Sturmian bounds for HeH₅⁶⁺ as a piece of the face-centred cubic lattice

Nuclei 1–6, of charges 2, 1, 1, 1, 1, 1, are fixed at (0,1,1), (1,0,1), (2,1,1), (2,2,0), (2,2,2) and (3,0,1), in units of 0.6/√2. An electron in ℝ³, at distances r₁, …, r₆ from them, has H = −½Δ − 2/r₁ − 1/r₂ − … − 1/r₆ in atomic units. We enclose its ground energy E.

Bounds are rounded outwards (lower ones down, upper ones up), and the ratios Mv/v up for E's lower bound and down for its upper one. Gaps and percentages of −E come from the printed bounds.

The point group Cs makes the sites within {4,5} equivalent. The table gives the distances Rᵢⱼ, the potential of the other charges Zⱼ, and ⟨H⟩ (rounded up) in each nucleus's own 1s orbital. Distances, overlaps and matrices are shown rounded, but used unrounded.
site | to 1 | to 2 | to 3 | to 4 | to 5 | to 6 | Σ Zⱼ/Rᵢⱼ | 1s energy
1 | 0 | 0.6 | 0.849 | 1.04 | 1.04 | 1.34 | 5.52 | −6.97
2 | 0.6 | 0 | 0.6 | 1.04 | 1.04 | 0.849 | 8.10 | −5.30
3 | 0.849 | 0.6 | 0 | 0.6 | 0.6 | 0.6 | 9.02 | −5.51
4 | 1.04 | 1.04 | 0.6 | 0 | 0.849 | 1.04 | 6.69 | −5.00
6 | 1.34 | 0.849 | 0.6 | 1.04 | 1.04 | 0 | 6.26 | −4.82
Site 1 gives E ≤ −6.97, and merging all 7 units of charge gives E ≥ −24.5.

In the inner product of −½Δ + k²/2, k/rᵢ = Σₙ Pᵢₙ/n, where Pᵢₙ projects on the n² Sturmians of shell n about site i (hydrogen orbitals, all with exponent k). So H ≥ −k²/2 exactly when K = Σ ZᵢPᵢₙ/n is at most k (Birman–Schwinger). Past shell N, replacing 1/n by 1/(N+1) raises K and gives a lower bound on E, while replacing it by 0 gives an upper bound. As Σₙ Pᵢₙ = 1, either leaves a finite matrix.

For N = 1, K ≤ 3.5 + ½Σ ZᵢPᵢ₁, and that sum's nonzero eigenvalues are those of Mᵢⱼ = S(Rᵢⱼ)Zⱼ, with the overlap S(R) = (1+kR)e^(−kR). For a positive v, the top one lies between the least and greatest (Mv)ᵢ/vᵢ (Collatz–Wielandt). At k = 4.7, S(0.6) = 0.228, S(0.849) = 0.092, S(1.04) = 0.045 and S(1.34) = 0.013. Here are M, with its columns summed over equivalent sites, and a v:
M | 1 | 2 | 3 | 4,5 | 6 | v | Mv/v
1 | 2 | 0.228 | 0.092 | 0.089 | 0.013 | 2 | 2.212
2 | 0.455 | 1 | 0.228 | 0.089 | 0.092 | 1 | 2.320
3 | 0.185 | 0.228 | 1 | 0.455 | 0.228 | 1 | 2.281
4 | 0.089 | 0.045 | 0.228 | 1.092 | 0.045 | 1 | 1.588
6 | 0.027 | 0.092 | 0.228 | 0.089 | 1 | 1 | 1.463
So K ≤ 3.5 + 2.320/2 ≤ 4.7, and E ≥ −11.045.
For the upper bound, K ≥ Σ ZᵢPᵢ₁. At k = 2.9, S(0.6) = 0.481, S(0.849) = 0.295, S(1.04) = 0.197 and S(1.34) = 0.10. Here are M, with its columns summed over equivalent sites, and a v:
M | 1 | 2 | 3 | 4,5 | 6 | v | Mv/v
1 | 2 | 0.481 | 0.295 | 0.394 | 0.100 | 7 | 3.046
2 | 0.962 | 1 | 0.481 | 0.394 | 0.295 | 6 | 3.208
3 | 0.591 | 0.481 | 1 | 0.962 | 0.481 | 7 | 2.964
4 | 0.394 | 0.197 | 0.481 | 1.295 | 0.197 | 5 | 2.914
6 | 0.200 | 0.295 | 0.481 | 0.394 | 1 | 4 | 3.127
So K reaches 2.914 ≥ 2.9, and E ≤ −4.205.

More shells, with k tuned, give these bounds in interval arithmetic. Only functions invariant under Cs are needed, as the ground state is positive.
N | functions | tail 7/(N+1) | lower | upper | gap/(−E) | time
1 | 5 | 7/2 | −10.6 | −4.4 | 75% | 20 ms
2 | 21 | 7/3 | −8.58 | −6.86 | 21% | 20 ms
3 | 54 | 7/4 | −8.36 | −8.00 | 4.4% | 20 ms
4 | 110 | 7/5 | −8.31 | −8.19 | 1.5% | 30 ms
6 | 315 | 1 | −8.283 | −8.247 | 0.44% | 80 ms
8 | 684 | 7/9 | −8.276 | −8.259 | 0.21% | 0.3 s
11 | 1650 | 7/12 | −8.2722 | −8.2649 | 0.088% | 2.4 s
From N = 6 to 11 the gap falls like N^−2.6. The upper bound passes site 1's −6.97 by N = 3. An uncertified Ritz calculation in 303 Gaussians gives −8.2691.

A cut only misprices the weight beyond it. Here, uncertified, are the N = 11 trial state's weights ⟨Pᵢₙ⟩ in percent, the Gaussians' ⟨1/rᵢ⟩ = −∂E/∂Zᵢ, and the same derivative of the N = 2 lower bound.
site | n=1 | 2 | 3 | 4 | 5 | n>5 | ⟨1/rᵢ⟩ | at N=2
1 | 38.2 | 37.1 | 19.7 | 3.5 | 0.8 | 0.7 | 1.76 | 2.22
2 | 36.7 | 47.0 | 13.3 | 1.3 | 0.6 | 1.1 | 1.77 | 1.90
3 | 47.2 | 39.6 | 8.9 | 2.0 | 0.9 | 1.4 | 1.93 | 1.92
4 | 15.7 | 40.6 | 33.1 | 6.2 | 1.9 | 2.5 | 1.34 | 1.40
6 | 10.2 | 32.6 | 37.2 | 13.3 | 2.8 | 3.9 | 1.18 | 1.27
So ⟨−½Δ⟩ ≈ −8.269 + 2×1.76 + 1.77 + 1.93 + 2×1.34 + 1.18 ≈ 2.8. Cutting only some sites from 8 shells to 2 drops the lower bound from −8.276 to −8.364 for {4,5} (1.1% of −E), −8.347 for {6} (0.86%), −8.311 for {1} (0.42%), −8.294 for {3} (0.22%) and −8.289 for {2} (0.16%).

Taking one nucleus away, with the others fixed, releases its repulsion less the rise in E:
removed | N | new E | repulsion lost | net energy released
1 | 16 | [−5.5685, −5.5674] | [11.0300, 11.0301] | [8.3252, 8.3337]
2 | 10 | [−6.6627, −6.6544] | [8.1030, 8.1031] | [6.485, 6.501]
3 | 10 | [−6.548, −6.536] | [9.0236, 9.0237] | [7.287, 7.307]
4 | 8 | [−7.033, −7.016] | [6.6941, 6.6942] | [5.437, 5.463]
6 | 10 | [−7.1800, −7.1716] | [6.2603, 6.2604] | [5.159, 5.176]
Losing nucleus 1 provably releases most among these.